Bound states of a network with eight attractive vertices and three leads

The wires are AB, AE, BC, BD, BE, CF, FG, FH, GI, HL, IJ, JK, JL, JM of length 1. Half-infinite leads start at A, H and M. A continuous ψ has the energy ∫ψ′² + Σαψ(vertex)², with α = −1 at B, C, E, G, I, J, L and M; α = 0 at A and D; α = 2 at F, H and K. Count the levels λ = −κ² below the continuum, and bound them.

Bounds on λ and κ are rounded outwards (lower ones down, upper ones up), and for the supersolution κ coth κℓ is rounded down and κ/sinh κℓ up. Percentages and factors come from the printed bounds, and are rounded up.

For given vertex values, named after the vertices, the least energy is approached with ψ linear on the wires and nearly constant on the leads:

2A² + 3B² + C² + D² + E² + 5F² + G² + 4H² + I² + 3J² + 3K² + L² − 2AB − 2AE − 2BC − 2BD − 2BE − 2CF − 2FG − 2FH − 2GI − 2HL − 2IJ − 2JK − 2JL − 2JM
= (D − B)² + 3(K − J/3)² + 2(A − B/2 − E/2)² + (1/2)(E − 3B)² − 3(B + C/3)² + (4/3)(C − 3F/4)² + (17/4)(F − 4G/17 − 4H/17)² + (13/17)(G − 4H/13 − 17I/13)² + (48/13)(H − I/12 − 13L/48)² − (1/3)(I + 3J + L/4)² + (3/4)(L − J)² + (59/12)(J − 12M/59)² − (12/59)M².

With three negative squares, there are exactly three negative levels.

Cutting every wire at its midpoint lowers all levels, and forcing ψ = 0 at a vertex's neighbours raises the lowest. Either way, each attractive vertex is left at the centre of a star, whose κ solves one equation.

vertex | cut star | pinned star
B, J | κ[4 tanh(κ/2)] = 1, κ ≤ 0.723 | unbound: Σ1/ℓ = 4 ≥ 1
C, E, G, I, L | κ[2 tanh(κ/2)] = 1, κ ≤ 1.044 | unbound: Σ1/ℓ = 2 ≥ 1
M | κ[1 + tanh(κ/2)] = 1, κ ≤ 0.739 | unbound: Σ1/ℓ = 1 ≥ 1

So λ₁ ≥ −1.09. No pinned star binds, though the network does.

For given vertex values, the least energy plus κ²∫ψ² is a quadratic form. Its matrix Q has the diagonal α + κ×(leads) + Σκ coth κℓ and the off-diagonals −κ/sinh κℓ. At κ = 0.71, (κ coth κℓ, κ/sinh κℓ) is (1.162, 0.921) for ℓ = 1. Rounded down and applied to (20, 30, 39, 24, 35, 25, 94, 15, 110, 64, 19, 55, 68), Q gives

A: 3.034×20 − 0.921×(30 + 35) = 0.815
B: 3.648×30 − 0.921×(20 + 39 + 24 + 35) = 0.762
C: 1.324×39 − 0.921×(30 + 25) = 0.981
D: 1.162×24 − 0.921×30 = 0.258
E: 1.324×35 − 0.921×(20 + 30) = 0.29
F: 5.486×25 − 0.921×(39 + 94 + 15) = 0.842
G: 1.324×94 − 0.921×(25 + 110) = 0.121
H: 5.034×15 − 0.921×(25 + 55) = 1.83
I: 1.324×110 − 0.921×(94 + 64) = 0.122
J: 3.648×64 − 0.921×(110 + 19 + 55 + 68) = 1.38
K: 3.162×19 − 0.921×64 = 1.134
L: 1.324×55 − 0.921×(15 + 64) = 0.061
M: 0.872×68 − 0.921×64 = 0.352

Such a positive vector with no negative row (a supersolution) makes Q positive semidefinite, so λ₁ ≥ −0.5041. In general Q has one negative pivot for each level below −κ². Take the pivots from A to M.

At κ = 0.704 they are 3.02, 3.36, 1.07, 0.847, 0.309, 4.13, 1.11, 4.78, 0.551, 2.10, 2.75, 0.618, 0.0071, and at 0.703 the negative one is M's −0.0046, so −0.4957 ≤ λ₁ ≤ −0.4942.
At κ = 0.622 they are 2.87, 3.20, 0.976, 0.773, 0.040, −2.23, 1.65, 5.17, 0.707, 2.26, 2.74, 0.683, 0.044, and at 0.621 the negative ones are F's −2.9 and M's −0.00087, so −0.3869 ≤ λ₂ ≤ −0.3856.
At κ = 0.161 they are 2.18, 2.58, 0.633, 0.391, −2.82, 4.36, 0.790, 3.89, −0.259, 6.86, 2.86, 0.705, 0.00089, and at 0.16 the negative ones are E's −2.8, I's −0.26 and M's −0.00064, so −0.02593 ≤ λ₃ ≤ −0.02560.

Against those upper bounds, κ² of the deepest cut stars overstates the binding energies by at most a factor of 2.3, a factor of 2.9 and a factor of 43, and the supersolution, with κ set just above the numerical ground state's, overstates the first by at most 2.1%.

With R the inverse of the zero-energy form's matrix, changing one α by −1/Rᵥᵥ makes that form singular, and a level passes through zero.

vertex | α | Rᵥᵥ | the count becomes
A | 0 | 0 | 3 for every α
B | −1 | −1/4 | 2 for α ≥ 3
C | −1 | 3/4 | 4 for α < −7/3
D | 0 | 3/4 | 4 for α < −4/3
E | −1 | −1/4 | 2 for α ≥ 3
F | 2 | 0 | 3 for every α
G | −1 | −47/12 | 2 for α ≥ −35/47 ≈ −0.745
H | 2 | 1/3 | 4 for α < −1
I | −1 | −35/12 | 2 for α ≥ −23/35 ≈ −0.657
J | −1 | 0 | 3 for every α
K | 2 | 1/3 | 4 for α < −1
L | −1 | 4/3 | 4 for α < −7/4
M | −1 | −59/12 | 2 for α ≥ −47/59 ≈ −0.797